Raising a lower bound with T1 and T2 operators, a few at a time: 6 electrons in 5 orbitals of methyl hypochlorite

Methyl hypochlorite (CH₃ClO, SMILES COCl). Bond lengths in Å: C–O 1.40; O–Cl 1.71. We keep 6 electrons in 5 localized RHF/6-31G orbitals, and freeze the other 28. Filled in the mean field: 1 = σ(C–O), 2 = σ(O–Cl), 3 = p(O). Empty: 4 = σ*(O–Cl), 5 = σ*(C–O).

Let a_p and b_p remove an up and a down electron from orbital p, and E_pq = a_p†a_q + b_p†b_q. Then H = Σ h_pq E_pq + ½ Σ (pq|rs) (E_pq E_rs − δ_qr E_ps) is defined by these rounded integrals, with h_pq = h_qp and (pq|rs) = (qp|rs) = (rs|pq). Any others are set to zero. That can drop small repulsion integrals, apart from their mean field, which we add to h. With that and the rounding, this H is only a model of the active space. Energies are in millihartree.
h11 = −4109, h22 = −3471, h33 = −3680, h44 = −2752, h55 = −2584, h12 = −223, h14 = −61, h15 = 655, h24 = −794, h25 = −39, h45 = −40
(11|11) = 828, (11|22) = 506, (11|33) = 658, (11|44) = 483, (11|55) = 682, (22|22) = 621, (22|33) = 554, (22|44) = 565, (22|55) = 424, (33|33) = 787, (33|44) = 532, (33|55) = 543, (44|44) = 554, (44|55) = 408, (55|55) = 650
(12|12) = 37, (13|13) = 64, (14|14) = 29, (15|15) = 172, (23|23) = 30, (24|24) = 177, (25|25) = 19, (34|34) = 24, (35|35) = 25, (45|45) = 18
(11|12) = 9, (11|14) = 6, (11|15) = −117, (11|24) = 181, (11|25) = −17, (11|45) = 17, (22|12) = 45, (22|14) = 28, (22|15) = −115, (22|24) = 80, (22|25) = 14, (22|45) = 9, (33|12) = 20, (33|14) = 8, (33|15) = −177, (33|24) = 204, (33|25) = 17, (33|45) = 30, (44|12) = 31, (44|14) = 19, (44|15) = −120, (44|24) = 73, (44|25) = 17, (44|45) = 14, (55|12) = −10, (55|14) = −4, (55|15) = −26, (55|24) = 140, (55|25) = −19, (55|45) = 20
(12|14) = 30, (12|15) = −20, (12|24) = 7, (12|25) = −12, (12|45) = −18, (13|23) = 17, (13|34) = 10, (13|35) = −32, (14|15) = −7, (14|24) = 4, (14|25) = −14, (14|45) = −19, (15|24) = −75, (15|25) = −22, (15|45) = −12, (23|34) = 24, (23|35) = −4, (24|25) = 3, (24|45) = 17, (25|45) = 15, (34|35) = −3

E₀ is the lowest energy of this finite-basis H for N↑ = 3 up and N↓ = 3 down electrons. Write u_p = a_p†a_p and d_p = b_p†b_p for the occupations. ⟨H⟩ is linear in the moments, the expectation values of normal-ordered products, which make up the reduced density matrices (RDMs). As H is real, we can take the state to be real, so that a product and its adjoint have the same moment. We also average every state over exchanging up and down, so that ⟨d1⟩ = ⟨u1⟩ and so on. Minimizing ⟨H⟩ over all values of the moments that meet a chosen set of necessary conditions is a semidefinite program, and gives a lower bound (the variational 2-RDM method, or bootstrap).

The N-representability conditions that we impose are:
- Sum rules: ⟨(N↑ − 3)X⟩ = ⟨(N↓ − 3)X⟩ = 0, where X is 1, a_p†a_q or b_p†b_q.
- The square O†O has ⟨O†O⟩ ≥ 0 for every real combination O of the operators in a chosen basis, so that their moment matrix ⟨A†B⟩ is positive semidefinite. It has a block for each way of changing N↑ and N↓, up to exchanging them: a†a (with b†b and 1), a†b, aa, ba, a†a†, a†b†, a and a†. Complete blocks give the P (pair), Q (hole pair) and G (particle–hole) conditions.

For a cubic operator O, the three-body terms cancel in the anticommutator {O†, O} = O†O + OO†, which we take as its square. So ⟨{O†, O}⟩ ≥ 0 is one more condition on the same moments (Erdahl). Cubic operators in the basis get blocks of their own, with entries ⟨{A†, B}⟩. The blocks are a†aa (with b†ba) and b†aa, which if complete give the T2 condition, and aaa and baa, which give T1.

This H is small enough to diagonalize, so we do that first. To make a trial state, we take the main kets of the exact lowest state, and optimize and round their amplitudes. This trial state, which we don't normalize, gives an upper bound. In its kets, pq creates the singlet pair a_p†b_q† + a_q†b_p†, and pp creates a_p†b_p†.
ψ = 1000|11 22 33⟩ − 137|11 33 44⟩ − 77|22 33 55⟩ − 25|11 22 44⟩ + 21|15 24 33⟩ − 15|12 33 55⟩ − 14|11 22 55⟩ + 13|33 44 55⟩ − 12|22 33 44⟩ − 11|12 33 45⟩ − 9|11 33 55⟩ − 8|12 33 44⟩ + 8|15 22 33⟩ + 4|11 22 45⟩ − 4|14 22 33⟩ + 3|11 25 33⟩ + 3|22 33 45⟩ − 3|24 33 55⟩ − 2|11 24 55⟩ + 2|11 44 55⟩ + 2|14 33 55⟩ + 2|15 22 44⟩ + 2|22 44 55⟩ − 2|25 33 44⟩
Its energy is U ≈ −13721.598, and its correlation energy, counted from its first ket, is 48. The orbitals hold 1.98, 1.96, 2.00, 0.04 and 0.02 electrons. By the gap we mean U minus the lower bound, and by a gain or loss a rise or fall of the lower bound. We also use E₀ to judge our progress and decide when to stop.

We start with every linear and quadratic operator in the basis. The bound is then −13723.061.

At each step we look for single operators or small groups that would rule out the current minimizer, and shortlist them, mainly by cheap estimates that use ψ. We try each candidate by solving again, and keep the one that raises the bound most per operator. Those that we show or work through are picked afterwards: the winner, and a sample that favours large gains and violations. Choices are made before rounding, and ties or very near ties are broken arbitrarily. Gains, losses and computed bounds follow from the rounded gaps, so a very small gain or loss shows as zero. Moments, matrix entries, weights and other diagnostics are each rounded from unrounded values, so they can disagree in the last digits, or show as zero when small. Numbers are computed in floating point unless they are called proved. Proved bounds are rounded outwards, and the windows between them come from the printed numbers, as do percentages. By the minimizer we mean the optimal moments, taken near their analytic centre if they aren't unique.

The dual solution is a certificate: it writes ⟨H⟩ as the bound plus nonnegative terms, such as weighted squares. A term's slack is its value in ψ, so the slacks add up to the gap and show where the bound, or ψ, falls short. In a tight certificate, an operator's square can therefore have a large weight only if the operator nearly annihilates ψ. A certificate's split into squares isn't unique, so squares that we quote in different places can come from different splits.

Step 1. The gap is 1.463. We try 26 candidates, and show 4.
Terms with most slack, taking at most one from each block: the square of u1 + d1 + 0.94 u5 − 1.02 + … with weight 100 has 0.42; the square of a5†b5 + 0.99 a1†b1 − 0.64 a1†b5 − 0.38 a2†b4 + … with weight 156 has 0.10.
Gains from some candidates: a1†a4a2, b1†b2a4 and b2†b5a2 → 0.039; b3†a3a2 → 0.001; b4†a5a2 and b5†a5a1 → 0.078; b4a2a1, b1a5a1 and b3a5a3 → 0.114.
A larger group can help where its members can't. So when progress is slow, we may also add many of a block's operators at once, and repeatedly drop those that the certificate needs least. Of the groups along the way that are small enough for one step (never over 14) and keep over 15% of the gain that the pruning starts with, we take the one that gains most per operator. Blocks that are hardly violated or lack fewer than four operators are left out. A dash means that the operators added gain too little to be worth pruning, or that pruning left no such group. In block a†aa the pruning starts from only 64 of the missing operators.
block | lowest eigenvalue if complete | missing operators | gain from all | group left by pruning | its gain | per operator
a†aa | −0.0033 | 175 | 1.420 | u1a2, a4†a5a1, b1†b2a1, d1a2, b4†b5a1, b4†b1a5, b5†b2a5 | 0.158 | 0.023
b†aa | −0.0020 | 50 | 1.269 | b1†a2a1, b1†a4a1, b1†a5a2, b1†a5a4, b2†a4a1, b2†a5a1, b2†a4a2, b4†a2a1, b4†a5a1, b4†a5a4, b5†a2a1, b5†a4a1, b5†a5a2, b5†a5a4 | 0.867 | 0.062
baa | −0.0019 | 50 | 1.102 | b1a2a1, b2a2a1, b5a2a1, b3a3a1, b4a4a1, b5a4a1, b2a5a1, b4a5a1, b5a5a1, b3a3a2, b4a4a2, b4a5a2, b5a5a2, b2a5a4 | 0.479 | 0.034
We keep b1†a2a1, b1†a4a1, b1†a5a2, b1†a5a4, b2†a4a1, b2†a5a1, b2†a4a2, b4†a2a1, b4†a5a1, b4†a5a4, b5†a2a1, b5†a4a1, b5†a5a2 and b5†a5a4.

If a square averages to −v at the minimizer, forcing it up to zero should raise the bound by about kv²/2, where k is its stiffness. A new operator often gains more than that, since it allows other squares too. One extra solve gives the stiffness of every square: 1/k = gᵀ(∇²Φ)⁻¹g, where g is the gradient of that average with respect to the independent moments, and Φ = −μ Σ log det is the interior-point solver's barrier, summed over the blocks and scalar inequalities, at the central path's point with μ = gap/200.

Step 2. The gap is 0.596. We try 19 candidates, and show 8.
Slack in each block or other part of the certificate, leaving out any that rounds to zero: a†a 0.30, a†b 0.05, ba 0.04, a†a† 0.02, a†b† 0.09, b†aa 0.10.
Terms with most slack: the square of a2†a4 + b2†b4 − 0.6 a1†a5 − 0.6 b1†b5 + … with weight 283 has 0.19; the square of b5†a5a2 − 0.75 b4†a5a1 − 0.39 b1†a2a1 − 0.25 b2†a4a2 + … with weight 385 has 0.039.
The minimizer has ⟨u1d4⟩ = 0.0201 (0.0195 in ψ). For A = b1†a4a2, B = b4†a5a4 and C = b5†a5a2,
⟨{A†, A}⟩ = ⟨u1⟩ − ⟨u1d2⟩ − ⟨u1d4⟩ + ⟨u2u4⟩ = 0.00017
⟨{A†, B}⟩ = ⟨a1†b5†b2a4⟩ = 0.00041, ⟨{B†, B}⟩ = ⟨u4⟩ + ⟨u4u5⟩ − ⟨u4d4⟩ − ⟨u4d5⟩ = 0.00094
⟨{A†, C}⟩ = −⟨a1†b5†b4a5⟩ = −0.00045, ⟨{B†, C}⟩ = −⟨a2†b4†b5a4⟩ = 0.00030, ⟨{C†, C}⟩ = ⟨u5⟩ + ⟨u2u5⟩ − ⟨u2d5⟩ − ⟨u5d5⟩ = 0.0024
So O = A − 0.5B + 0.2C has ⟨{O†, O}⟩ = −0.00015, against 0.000029 in ψ.
Adding b1†a4a2 would give the enlarged matrix the lowest eigenvalue −0.00021, whose eigenvector's square has stiffness 450000, which suggests a gain of 0.010. It gains 0.024.
Other candidates:
add | lowest eigenvector of the enlarged matrix | eigenvalue −v | eigenvector's square in ψ | k | kv²/2 | gain
b2†a5a2 | 0.7 b2†a5a2 − 0.3 b4†a5a4 + 0.3 b2†a4a2 + 0.3 b5†a5a2 + … | −0.00026 | 0.000029 | 400000 | 0.014 | 0.046
b3†a3a1 | 0.5 b5†a5a2 − 0.5 b4†a5a1 − 0.5 b3†a3a1 − 0.4 b1†a2a1 + … | −0.000076 | 0.000065 | 250000 | 0.001 | 0.003
b4†a4a1 | 0.5 b5†a5a4 + 0.5 b2†a4a2 + 0.4 b2†a5a1 − 0.3 b4†a4a1 + … | −0.00021 | 0.000029 | 980000 | 0.022 | 0.064
b4†a4a2 | 0.7 b4†a4a2 − 0.5 b5†a5a2 + 0.3 b2†a4a2 + 0.3 b4†a5a4 + … | −0.00046 | 0.000040 | 180000 | 0.019 | 0.072
b4†a5a2 | 0.6 b2†a4a2 + 0.5 b2†a5a1 + 0.4 b5†a5a4 − 0.08 b4†a5a2 + … | −0.00016 | 0.000036 | 2400000 | 0.031 | 0.062
b5†a5a1 | 0.6 b5†a5a1 + 0.5 b5†a5a4 + 0.5 b2†a5a1 + 0.3 b4†a5a4 + … | −0.00035 | 0.000010 | 400000 | 0.025 | 0.056
b5†a4a2 | 0.5 b4†a5a4 + 0.5 b5†a5a4 + 0.4 b5†a4a2 + 0.4 b2†a5a1 + … | −0.00010 | 0.000058 | 740000 | 0.004 | 0.012
We keep b4†a4a2, which takes two electrons from σ(O–Cl) and σ*(O–Cl) and puts one into σ*(O–Cl). The new certificate has b4†a4a2 in the square of b2†a4a2 + 0.43 b4†a4a2 + 0.42 b2†a5a1 + 0.29 b4†a5a1 + …, with weight 427.

Step 3. The gap is 0.524. We try 18 candidates, and show 6.
The minimizer has ⟨u2d5⟩ = 0.0072 (0.0068 in ψ) and ⟨a1†a4†a5a2⟩ = 0.0070 (0.0066 in ψ; coefficient 228 in ⟨H⟩, counting every term with this moment). For A = b2†a5a2, B = b2†a4a2, C = b2†a4a1 and D = b5†a2a1,
⟨{A†, A}⟩ = ⟨u2⟩ + ⟨u2u5⟩ − ⟨u2d2⟩ − ⟨u2d5⟩ = 0.002414
⟨{A†, B}⟩ = ⟨u2a4†a5⟩ − ⟨d2a4†a5⟩ = −0.000161, ⟨{B†, B}⟩ = ⟨u2⟩ + ⟨u2u4⟩ − ⟨u2d2⟩ − ⟨u2d4⟩ = 0.00071
⟨{A†, C}⟩ = ⟨a1†a4†a5a2⟩ = 0.00705, ⟨{B†, C}⟩ = ⟨u4a1†a2⟩ − ⟨d2a1†a2⟩ = −0.00020, ⟨{C†, C}⟩ = ⟨u2⟩ + ⟨u1u4⟩ − ⟨u1d2⟩ − ⟨u2d4⟩ = 0.02470
⟨{A†, D}⟩ = ⟨a1†b2†b5a5⟩ = 0.0164, ⟨{B†, D}⟩ = ⟨a1†b2†b5a4⟩ = 0.0135, ⟨{C†, D}⟩ = −⟨a2†b2†b5a4⟩ = −0.0020, ⟨{D†, D}⟩ = ⟨u5⟩ + ⟨u1u2⟩ − ⟨u1d5⟩ − ⟨u2d5⟩ = 0.971
So O = A + 0.6B − 0.3C − 0.03D has ⟨{O†, O}⟩ = −0.000091, against 0.00010 in ψ.
Adding b2†a5a2 would give eigenvalue −0.00020 and stiffness 1000000, so we expect 0.020. It gains 0.040.
Other candidates:
add | eigenvector | −v | in ψ | k | kv²/2 | gain
b1†a5a1 | 0.8 b1†a5a1 + 0.4 b4†a5a1 + 0.3 b1†a4a1 + 0.2 b5†a5a4 + … | −0.00014 | 0.000055 | 1100000 | 0.011 | 0.019
b2†a2a1 | 0.6 b2†a4a2 + 0.4 b2†a2a1 + 0.4 b5†a5a4 + 0.3 b4†a5a1 + … | −0.00016 | 0.000048 | 870000 | 0.011 | 0.032
b4†a4a1 | 0.5 b4†a5a4 + 0.4 b2†a4a2 + 0.4 b5†a5a4 − 0.3 b4†a4a1 + … | −0.00024 | 0.000040 | 950000 | 0.027 | 0.066
b4†a5a2 | 0.6 b2†a4a2 + 0.5 b2†a5a1 + 0.5 b5†a5a4 − 0.08 b4†a5a2 + … | −0.00016 | 0.000034 | 2700000 | 0.035 | 0.065
b5†a5a1 | 0.6 b5†a5a1 + 0.5 b5†a5a4 + 0.4 b2†a5a1 + 0.4 b4†a5a4 + … | −0.00035 | 0.000014 | 520000 | 0.032 | 0.066
We keep b4†a4a1, which takes two electrons from σ(C–O) and σ*(O–Cl) and puts one into σ*(O–Cl).

Step 4. The gap is 0.458. We try 17 candidates, and show 7.
(a) The minimizer has ⟨u2d5⟩ = 0.0072 (0.0068 in ψ). For A = b2†a5a2, B = b2†a4a2, C = b2†a4a1 and D = b5†a2a1,
⟨{A†, A}⟩ = ⟨u2⟩ + ⟨u2u5⟩ − ⟨u2d2⟩ − ⟨u2d5⟩ = 0.00236
⟨{A†, B}⟩ = ⟨u2a4†a5⟩ − ⟨d2a4†a5⟩ = −0.000203, ⟨{B†, B}⟩ = ⟨u2⟩ + ⟨u2u4⟩ − ⟨u2d2⟩ − ⟨u2d4⟩ = 0.00075
⟨{A†, C}⟩ = ⟨a1†a4†a5a2⟩ = 0.00698, ⟨{B†, C}⟩ = ⟨u4a1†a2⟩ − ⟨d2a1†a2⟩ = −0.00005, ⟨{C†, C}⟩ = ⟨u2⟩ + ⟨u1u4⟩ − ⟨u1d2⟩ − ⟨u2d4⟩ = 0.0248
⟨{A†, D}⟩ = ⟨a1†b2†b5a5⟩ = 0.0161, ⟨{B†, D}⟩ = ⟨a1†b2†b5a4⟩ = 0.0134, ⟨{C†, D}⟩ = −⟨a2†b2†b5a4⟩ = −0.0015, ⟨{D†, D}⟩ = ⟨u5⟩ + ⟨u1u2⟩ − ⟨u1d5⟩ − ⟨u2d5⟩ = 0.97
So O = A + 0.6B − 0.3C − 0.03D has ⟨{O†, O}⟩ = −0.00015, against 0.00010 in ψ.
Adding b2†a5a2 would give eigenvalue −0.00025 and stiffness 630000, so we expect 0.020. It gains 0.058.
(b) The minimizer has ⟨u1d4⟩ = 0.0202 (0.0195 in ψ) and ⟨d2a1†a4⟩ = −0.0042 (−0.0039 in ψ; coefficient 112 in ⟨H⟩). For A = b1†a4a2, B = b4†a5a4 and C = b4†a4a2,
⟨{A†, A}⟩ = ⟨u1⟩ − ⟨u1d2⟩ − ⟨u1d4⟩ + ⟨u2u4⟩ = 0.00015
⟨{A†, B}⟩ = ⟨a1†b5†b2a4⟩ = 0.00040, ⟨{B†, B}⟩ = ⟨u4⟩ + ⟨u4u5⟩ − ⟨u4d4⟩ − ⟨u4d5⟩ = 0.00093
⟨{A†, C}⟩ = ⟨a1†a4⟩ − ⟨d2a1†a4⟩ − ⟨d4a1†a4⟩ = 0.00015, ⟨{B†, C}⟩ = −⟨u4a2†a5⟩ + ⟨d4a2†a5⟩ = −0.00026, ⟨{C†, C}⟩ = ⟨u4⟩ + ⟨u2u4⟩ − ⟨u2d4⟩ − ⟨u4d4⟩ = 0.0006
So O = A − 0.5B − 0.4C has ⟨{O†, O}⟩ = −0.00015, against 0.000027 in ψ.
Adding b1†a4a2 would give eigenvalue −0.00028 and stiffness 680000, so we expect 0.027. It gains 0.039.
Gains from other candidates: b1†a5a1 → 0.021; b2†a2a1 → 0.021; b2†a5a4 → 0.019; b3†a5a3 → 0.004; b5†a5a1 → 0.034.
We keep b2†a5a2, which takes two electrons from σ(O–Cl) and σ*(C–O) and puts one into σ(O–Cl).

Step 5. The gap is 0.400. We try 16 candidates, and show 9.
(a) The minimizer has ⟨u1d4⟩ = 0.0200 (0.0195 in ψ) and ⟨u4d4⟩ = 0.0197 (0.0193 in ψ). For A = b1†a4a2, B = b4†a4a2, C = b4†a5a4 and D = b1†a2a1,
⟨{A†, A}⟩ = ⟨u1⟩ − ⟨u1d2⟩ − ⟨u1d4⟩ + ⟨u2u4⟩ = 0.00021
⟨{A†, B}⟩ = ⟨a1†a4⟩ − ⟨d2a1†a4⟩ − ⟨d4a1†a4⟩ = 0.00015, ⟨{B†, B}⟩ = ⟨u4⟩ + ⟨u2u4⟩ − ⟨u2d4⟩ − ⟨u4d4⟩ = 0.00052
⟨{A†, C}⟩ = ⟨a1†b5†b2a4⟩ = 0.00041, ⟨{B†, C}⟩ = −⟨u4a2†a5⟩ + ⟨d4a2†a5⟩ = −0.00022, ⟨{C†, C}⟩ = ⟨u4⟩ + ⟨u4u5⟩ − ⟨u4d4⟩ − ⟨u4d5⟩ = 0.00093
⟨{A†, D}⟩ = ⟨d1a1†a4⟩ − ⟨u2a1†a4⟩ = −0.00001, ⟨{B†, D}⟩ = ⟨a1†b4†b1a4⟩ = −0.00055, ⟨{C†, D}⟩ = 0, ⟨{D†, D}⟩ = ⟨u1⟩ + ⟨u1u2⟩ − ⟨u1d1⟩ − ⟨u1d2⟩ = 0.0010
So O = A − 0.7B − 0.5C − 0.4D has ⟨{O†, O}⟩ = −0.00022, against 0.00012 in ψ.
Adding b1†a4a2 would give eigenvalue −0.00025 and stiffness 740000, so we expect 0.023. It gains 0.033.
(b) The minimizer has ⟨u1d5⟩ = 0.00230 (0.00202 in ψ) and ⟨a1†b2†b1a2⟩ = 0.00121 (0.00096 in ψ; coefficient 74 in ⟨H⟩). For A = b1†a5a1, B = b2†a5a2 and C = b5†a2a1,
⟨{A†, A}⟩ = ⟨u1⟩ + ⟨u1u5⟩ − ⟨u1d1⟩ − ⟨u1d5⟩ = 0.000614
⟨{A†, B}⟩ = −⟨a1†b2†b1a2⟩ = −0.001207, ⟨{B†, B}⟩ = ⟨u2⟩ + ⟨u2u5⟩ − ⟨u2d2⟩ − ⟨u2d5⟩ = 0.00250
⟨{A†, C}⟩ = −⟨a1†b2†b5a5⟩ = −0.0154, ⟨{B†, C}⟩ = ⟨a1†b2†b5a5⟩ = 0.0154, ⟨{C†, C}⟩ = ⟨u5⟩ + ⟨u1u2⟩ − ⟨u1d5⟩ − ⟨u2d5⟩ = 0.97
So O = A + 0.4B + 0.01C has ⟨{O†, O}⟩ = −0.000039, against 0.000053 in ψ.
Adding b1†a5a1 would give eigenvalue −0.00011 and stiffness 2500000, so we expect 0.015. It gains 0.026.
Gains from other candidates: b2†a2a1 → 0.030; b3†a3a1 → 0.006; b3†a4a3 → 0.010; b3†a5a3 → 0.004; b5†a5a1 → 0.030; b5†a4a2 → 0.014; b2a3a2, b4a4a3 and b5a5a3 → 0.003.
We keep b1†a4a2, which takes two electrons from σ(O–Cl) and σ*(O–Cl) and puts one into σ(C–O). Since b1†a4a2 puts an electron into the nearly full σ(C–O), and its adjoint puts an electron into the nearly full σ(O–Cl), both nearly annihilate ψ, and its square averages to only 0.0002 there. The new certificate has b1†a4a2 in the square of b1†a2a1 + 0.85 b4†a5a4 + 0.76 b5†a5a4 − 0.7 b1†a4a2 + 0.44 b4†a4a2 + …, with weight 114, and its cross terms with b1†a4a2 supply 70 of the coefficient 112 of ⟨d2a1†a4⟩ in ⟨H⟩.

Step 6. The gap is 0.367. We try 16 candidates, and show 11.
Slack by part: a†a 0.152, a†b 0.030, ba 0.023, a†a† 0.013, a†b† 0.088, b†aa 0.061.
(a) The minimizer has ⟨u3d4⟩ = 0.0206 (0.0202 in ψ). For A = b3†a4a3 and B = b2†a4a2,
⟨{A†, A}⟩ = ⟨u3⟩ + ⟨u3u4⟩ − ⟨u3d3⟩ − ⟨u3d4⟩ = −0.000042
⟨{A†, B}⟩ = −⟨a2†b3†b2a3⟩ = 0.00008, ⟨{B†, B}⟩ = ⟨u2⟩ + ⟨u2u4⟩ − ⟨u2d2⟩ − ⟨u2d4⟩ = 0.0007
So O = A − 0.1B has ⟨{O†, O}⟩ = −0.000051, against 0.0000053 in ψ.
Adding b3†a4a3 would give eigenvalue −0.00012 and stiffness 430000, so we expect 0.003. It gains 0.010.
(b) The minimizer has ⟨u1a2†a5⟩ = 0.00320 (0.00293 in ψ; coefficient 12 in ⟨H⟩). For A = b2†a2a1, B = b2†a5a1, C = b4†a4a1 and D = b1†a5a2,
⟨{A†, A}⟩ = ⟨u2⟩ + ⟨u1u2⟩ − ⟨u1d2⟩ − ⟨u2d2⟩ = 0.00084
⟨{A†, B}⟩ = ⟨u1a2†a5⟩ − ⟨d2a2†a5⟩ = −0.000011, ⟨{B†, B}⟩ = ⟨u2⟩ + ⟨u1u5⟩ − ⟨u1d2⟩ − ⟨u2d5⟩ = 0.00023
⟨{A†, C}⟩ = −⟨a2†b4†b2a4⟩ = −0.00136, ⟨{B†, C}⟩ = −⟨a2†b4†b5a4⟩ = 0.00018, ⟨{C†, C}⟩ = ⟨u4⟩ + ⟨u1u4⟩ − ⟨u1d4⟩ − ⟨u4d4⟩ = 0.00226
⟨{A†, D}⟩ = ⟨a1†b1†b5a2⟩ = 0.00047, ⟨{B†, D}⟩ = −⟨a1†b1†b2a2⟩ = −0.00209, ⟨{C†, D}⟩ = 0, ⟨{D†, D}⟩ = ⟨u1⟩ − ⟨u1d2⟩ − ⟨u1d5⟩ + ⟨u2u5⟩ = 0.025
So O = A − B + 0.6C − 0.1D has ⟨{O†, O}⟩ = −0.00020, against 0.000089 in ψ.
Adding b2†a2a1 would give eigenvalue −0.00014 and stiffness 820000, so we expect 0.008. It gains 0.022.
Gains from other candidates: b3†b1a3 → 0.001; b1†a5a1 → 0.023; b2†a2a1, b2†a5a4 and b4†a5a2 → 0.074; b2†a5a4 → 0.014; b2†a5a4 and b4†a5a2 → 0.049; b3†a3a1 → 0.004; b4†a5a2 → 0.012; b5†a5a1 → 0.029; b2a3a2, b4a4a3 and b5a5a3 → 0.001.
We keep b5†a5a1, which takes two electrons from σ(C–O) and σ*(C–O) and puts one into σ*(C–O).

Step 7. The gap is 0.338. We try 14 candidates, and show 7.
Terms with most slack: the square of a2†a4 + b2†b4 − 0.99 a1†a5 − 0.99 b1†b5 + … with weight 182 has 0.13; the square of a1†b1† + 0.81 a1†b2† + 0.81 a2†b1† − 0.4 a2†b2† + … with weight 137 has 0.038.
(a) The minimizer has ⟨u3d4⟩ = 0.0206 (0.0202 in ψ). For A = b3†a4a3, B = b2†a4a2 and C = b1†a4a1,
⟨{A†, A}⟩ = ⟨u3⟩ + ⟨u3u4⟩ − ⟨u3d3⟩ − ⟨u3d4⟩ = −0.000006
⟨{A†, B}⟩ = −⟨a2†b3†b2a3⟩ = 0.000084, ⟨{B†, B}⟩ = ⟨u2⟩ + ⟨u2u4⟩ − ⟨u2d2⟩ − ⟨u2d4⟩ = 0.00065
⟨{A†, C}⟩ = −⟨a1†b3†b1a3⟩ = 0.00003, ⟨{B†, C}⟩ = −⟨a1†b2†b1a2⟩ = −0.00113, ⟨{C†, C}⟩ = ⟨u1⟩ + ⟨u1u4⟩ − ⟨u1d1⟩ − ⟨u1d4⟩ = 0.0026
So O = A − 0.5B − 0.2C has ⟨{O†, O}⟩ = −0.000062, against 0.000033 in ψ.
Adding b3†a4a3 would give eigenvalue −0.00010 and stiffness 350000, so we expect 0.002. It gains 0.004.
(b) The minimizer has ⟨u1d5⟩ = 0.00227 (0.00202 in ψ). For A = b1†a5a1, B = b2†a5a2, C = b5†a5a1 and D = b5†a2a1,
⟨{A†, A}⟩ = ⟨u1⟩ + ⟨u1u5⟩ − ⟨u1d1⟩ − ⟨u1d5⟩ = 0.000576
⟨{A†, B}⟩ = −⟨a1†b2†b1a2⟩ = −0.001127, ⟨{B†, B}⟩ = ⟨u2⟩ + ⟨u2u5⟩ − ⟨u2d2⟩ − ⟨u2d5⟩ = 0.00251
⟨{A†, C}⟩ = ⟨a1†a5⟩ − ⟨d1a1†a5⟩ − ⟨d5a1†a5⟩ = 0.000091, ⟨{B†, C}⟩ = −⟨a1†b2†b5a2⟩ = 0.00001, ⟨{C†, C}⟩ = ⟨u5⟩ + ⟨u1u5⟩ − ⟨u1d5⟩ − ⟨u5d5⟩ = 0.00034
⟨{A†, D}⟩ = −⟨a1†b2†b5a5⟩ = −0.0153, ⟨{B†, D}⟩ = ⟨a1†b2†b5a5⟩ = 0.0153, ⟨{C†, D}⟩ = ⟨u1a2†a5⟩ − ⟨d5a2†a5⟩ = 0.0031, ⟨{D†, D}⟩ = ⟨u5⟩ + ⟨u1u2⟩ − ⟨u1d5⟩ − ⟨u2d5⟩ = 0.97
So O = A + 0.4B − 0.3C + 0.01D has ⟨{O†, O}⟩ = −0.000056, against 0.000069 in ψ.
Adding b1†a5a1 would give eigenvalue −0.00015 and stiffness 2400000, so we expect 0.027. It gains 0.046.
Gains from other candidates: b2†a2a1 → 0.017; b2†a5a4 and b4†a5a2 → 0.050; b3†a3a1 → 0.005; b4†a5a2 → 0.015; b5†a4a2 → 0.018.
We keep b1†a5a1, which takes two electrons from σ(C–O) and σ*(C–O) and puts one into σ(C–O). To see why b1†a5a1 and b5†a2a1 go together, note that b1†a5a1|12 33 55⟩ = b5†a2a1|11 22 33⟩. These kets have amplitudes −15 and 1000 in ψ, so they cancel in b1†a5a1 + 0.015 b5†a2a1. Its square averages to 0.00032 in ψ, against 0.00053 for b1†a5a1 alone. The new certificate has b1†a5a1 in the square of b1†a5a1 − 0.53 b5†a5a1 − 0.46 b4†a5a4 − 0.42 b2†a4a2 + …, with weight 282.

Step 8. The gap is 0.292. We try 14 candidates, and show 9.
add | eigenvector | −v | in ψ | k | kv²/2 | gain
b3†b1a3 | b3†b1a3 | −0.0000051 | 0 | 510000 | <0.001 | 0.000
b2†a2a1 | 0.7 b2†a2a1 + 0.4 b1†a5a1 − 0.3 b5†a5a1 + 0.3 b1†a2a1 + … | −0.00011 | 0.000012 | 1300000 | 0.008 | 0.015
b2†a5a4 | 0.5 b4†a5a1 − 0.5 b1†a5a1 + 0.4 b4†a5a4 + 0.013 b2†a5a4 + … | −0.000049 | 0.000048 | 3400000 | 0.004 | 0.011
b2†a5a4, b4†a5a2 | 0.5 b4†a5a1 + 0.4 b5†a5a4 + 0.4 b4†a4a1 − 0.4 b4†a5a2 + … | −0.00019 | 0.000036 | 1100000 | 0.020 | 0.036
b3†a3a1 | 0.5 b3†a3a1 − 0.5 b1†a2a1 + 0.4 b5†a5a1 + 0.3 b1†a5a1 + … | −0.000026 | 0.0000040 | 1100000 | <0.001 | 0.003
b3†a3a2 | 0.6 b1†a2a1 + 0.6 b3†a3a2 − 0.3 b1†a4a2 − 0.2 b4†a5a1 + … | −0.000042 | 0.0000049 | 710000 | 0.001 | 0.003
b3†a5a3 | 0.7 b3†a5a3 − 0.5 b1†a5a1 − 0.3 b2†a5a2 + 0.2 b5†a5a1 + … | −0.000074 | 0.0000039 | 540000 | 0.001 | 0.007
b4†a5a2 | 0.5 b5†a5a4 + 0.4 b1†a5a1 − 0.4 b4†a5a4 − 0.1 b4†a5a2 + … | −0.000060 | 0.000040 | 1700000 | 0.003 | 0.006
b5†a4a2 | 0.5 b5†a5a4 + 0.4 b5†a4a2 + 0.4 b2†a4a2 − 0.3 b1†a4a2 + … | −0.00013 | 0.000057 | 830000 | 0.007 | 0.016
We keep b2†a5a4 and b4†a5a2.

Step 9. The gap is 0.256. We try 12 candidates, and show 6.
Slack by part: a†a 0.121, a†b 0.001, ba 0.019, a†a† 0.004, a†b† 0.072, b†aa 0.039.
add | eigenvector | −v | in ψ | k | kv²/2 | gain
b3†b1a3 | b3†b1a3 | −0.000019 | 0 | 590000 | <0.001 | 0.000
b2†a2a1 | 0.8 b2†a2a1 + 0.4 b1†a2a1 + 0.2 b2†a5a2 + 0.2 b1†a5a1 + … | −0.000083 | 0.000011 | 1900000 | 0.007 | 0.012
b3†a3a1 | 0.6 b3†a3a1 + 0.5 b5†a5a1 − 0.4 b1†a2a1 − 0.2 b5†a5a2 + … | −0.000050 | 0.0000042 | 750000 | 0.001 | 0.004
b3†a3a2 | 0.7 b3†a3a2 + 0.6 b1†a2a1 + 0.2 b5†a5a2 − 0.2 b4†a5a1 + … | −0.000082 | 0.0000048 | 680000 | 0.002 | 0.005
b3†a4a3 | 0.7 b3†a4a3 − 0.4 b1†a4a1 − 0.3 b5†a5a4 − 0.2 b2†a4a2 + … | −0.00010 | 0.000004 | 560000 | 0.003 | 0.009
b5†a4a2 | 0.5 b5†a4a2 + 0.5 b5†a5a4 + 0.4 b2†a4a2 − 0.3 b4†a5a1 + … | −0.00013 | 0.000070 | 740000 | 0.006 | 0.015
We keep b5†a4a2, which takes two electrons from σ(O–Cl) and σ*(O–Cl) and puts one into σ*(C–O). Since b5†a4a2 takes an electron from the nearly empty σ*(O–Cl), and its adjoint takes an electron from the nearly empty σ*(C–O), both nearly annihilate ψ, and its square averages to only 0.0011 there. The new certificate has b5†a4a2 in the square of b4†a5a1 − 0.72 b1†a2a1 + 0.46 b2†a5a2 − 0.38 b5†a4a2 + 0.36 b4†a4a2 + …, with weight 200, and its cross terms with b5†a4a2 supply −55 of the coefficient −160 of ⟨a4†a5⟩ in ⟨H⟩.

Step 10. The gap is 0.241. We try 8 candidates, and show 5.
Terms with most slack: the square of a1†a5 + b1†b5 − 0.74 a2†a4 − 0.74 b2†b4 + … with weight 232 has 0.11; the square of a2†b2† − 0.98 a1†b1† + 0.23 a1†b2† + 0.23 a2†b1† + … with weight 403 has 0.023.
add | eigenvector | −v | in ψ | k | kv²/2 | gain
b2†a2a1 | 0.8 b2†a2a1 + 0.5 b1†a2a1 − 0.2 b5†a5a1 + 0.1 b4†a5a2 + … | −0.000063 | 0.0000087 | 4800000 | 0.010 | 0.014
b3†a3a1 | 0.6 b3†a3a1 + 0.4 b5†a5a1 + 0.3 b4†a5a1 + 0.3 b4†a4a1 + … | −0.000080 | 0.0000090 | 430000 | 0.001 | 0.003
b3†a3a2 | 0.7 b3†a3a2 + 0.4 b1†a2a1 + 0.3 b5†a5a2 + 0.2 b4†a4a2 + … | −0.00010 | 0.000006 | 460000 | 0.002 | 0.005
b3†a4a3 | 0.7 b3†a4a3 − 0.4 b1†a4a1 − 0.3 b4†a5a4 − 0.3 b2†a4a2 + … | −0.00012 | 0.000003 | 390000 | 0.003 | 0.007
b3†a5a3 | 0.7 b3†a5a3 − 0.4 b1†a5a1 + 0.3 b5†a5a4 − 0.3 b2†a5a2 + … | −0.00012 | 0.000003 | 370000 | 0.003 | 0.009
We keep b2†a2a1, which takes two electrons from σ(C–O) and σ(O–Cl) and puts one into σ(O–Cl). The new certificate has b2†a2a1 in the square of b1†a2a1 + 0.9 b2†a2a1 − 0.34 b4†a5a1 + 0.3 b4†a5a2 + …, with weight 243.

Step 11. The gap is 0.227. We try 9 candidates.
As a check, we then solve for each operator not yet in block b†aa, with these gains: b1†a3a1 → 0.000; b1†a3a2 → 0.000; b1†a4a3 → 0.000; b1†a5a3 → 0.000; b2†a3a1 → 0.000; b2†a3a2 → 0.000; b2†a4a3 → 0.000; b2†a5a3 → 0.000; b3†a2a1 → 0.000; b3†a3a1 → 0.007; b3†a4a1 → 0.000; b3†a5a1 → 0.000; b3†a3a2 → 0.009; b3†a4a2 → 0.000; b3†a5a2 → 0.000; b3†a4a3 → 0.007; b3†a5a3 → 0.010; b3†a5a4 → 0.000; b4†a3a1 → 0.000; b4†a3a2 → 0.000; b4†a4a3 → 0.000; b4†a5a3 → 0.000; b5†a3a1 → 0.000; b5†a3a2 → 0.000; b5†a4a3 → 0.000; b5†a5a3 → 0.000.
The best of these is also the best of our candidates. We keep b3†a5a3, which takes two electrons from p(O) and σ*(C–O) and puts one into p(O). The new certificate has b3†a5a3 in the square of b2†a2a1 + 0.77 b1†a5a1 − 0.72 b5†a5a2 − 0.64 b3†a5a3 + …, with weight 81, and its cross terms with b3†a5a3 supply 81 of the coefficient 128 of ⟨a1†b3†b1a3⟩ in ⟨H⟩.

With 25 operators added, the bound is −13721.815 and the gap is 0.217. We stop here, after trying two more steps and undoing them, because they gain little per operator. The first one's best candidate, b1a2a1, b2a2a1, b3a3a1, b1a5a1, b4a5a1, b5a5a1, b3a3a2, b4a4a2, b5a5a2, b3a5a3 and b5a5a4, found by adding many operators at once and pruning them, would gain 0.015, which is only 0.0014 per operator.

To judge what completing one block would gain, we can add up kv²/2 over the negative eigenvectors that it would have at the last minimizer:
block | lowest eigenvalue | Σ kv²/2 | gain
a†aa | −0.00029 | 0.16 | 0.175
b†aa | −0.00014 | 0.025 | 0.023
aaa | 0 | 0 | 0.000
baa | −0.000072 | 0.018 | 0.029
Completing every cubic block would leave a gap of 0.042.

To see which of the first 10 choices still matter, we take each out of the final basis in turn:
operators | gain when added | loss if removed now
b1†a2a1, b1†a4a1, b1†a5a2, b1†a5a4, b2†a4a1, b2†a5a1, b2†a4a2, b4†a2a1, b4†a5a1, b4†a5a4, b5†a2a1, b5†a4a1, b5†a5a2, b5†a5a4 | 0.867 | 0.793
b4†a4a2 | 0.072 | 0.016
b4†a4a1 | 0.066 | 0.002
b2†a5a2 | 0.058 | 0.034
b1†a4a2 | 0.033 | 0.026
b5†a5a1 | 0.029 | 0.012
b1†a5a1 | 0.046 | 0.035
b2†a5a4, b4†a5a2 | 0.036 | 0.040
b5†a4a2 | 0.015 | 0.019
b2†a2a1 | 0.014 | 0.015

Call an orbital full if it holds over 1.5 electrons in ψ, empty if under 0.5, and otherwise half-full. This is what the bound loses when a whole class of operators is taken out of the basis, leaving aside the constant and any linear operators:
takes electrons from | puts them into | operators | loss
full, full | full | 2 | 0.094
empty, full | full | 9 | 0.539
empty, empty | full | 2 | 0.086
full, full | empty | 2 | 0.112
empty, full | empty | 8 | 0.441
empty, empty | empty | 2 | 0.143

The sum-of-squares certificate for the conditions that we chose, rounded to rational numbers and verified in exact arithmetic, proves E₀ ≥ −13721.816. These are some of its main squares:
weight | operator | slack
734 | a2†b2† + 0.32 a1†b2† + 0.32 a2†b1† + 0.13 a4†b4† + … | 0.019
279 | a1†a5 + 0.84 b1†b5 − 0.67 a2†a4 − 0.54 b2†b4 + … | 0.096
455 | b1†a4a1 − 0.69 b2†a5a2 − 0.19 b2†a4a2 − 0.19 b4†a4a2 + … | 0.008
348 | b2†a4a2 + 0.45 b4†a4a2 − 0.42 b2†a5a1 − 0.4 b4†a5a4 + … | 0.004
313 | b1†a2a1 + 0.74 b2†a2a1 − 0.47 b4†a5a1 + 0.34 b4†a5a2 + … | 0.005
291 | b5†a5a4 − 0.63 b1†a4a2 − 0.51 b2†a5a2 + 0.47 b2†a5a1 + … | 0.007
Note that a2†b2†|11 33 44⟩ = a4†b4†|11 22 33⟩. These kets have amplitudes −137 and 1000 in ψ, so they cancel in a2†b2† + 0.14 a4†b4†. Its square averages to 0.00011 in ψ, against 0.018 for a2†b2† alone.

With the trial state, we have proved −13721.816 ≤ E₀ ≤ −13721.597, a window of 0.219, or 0.46% of ψ's correlation energy. Our earlier diagonalization gave E₀ ≈ −13721.634, so the lower bound is off by 0.182 and the upper by 0.037.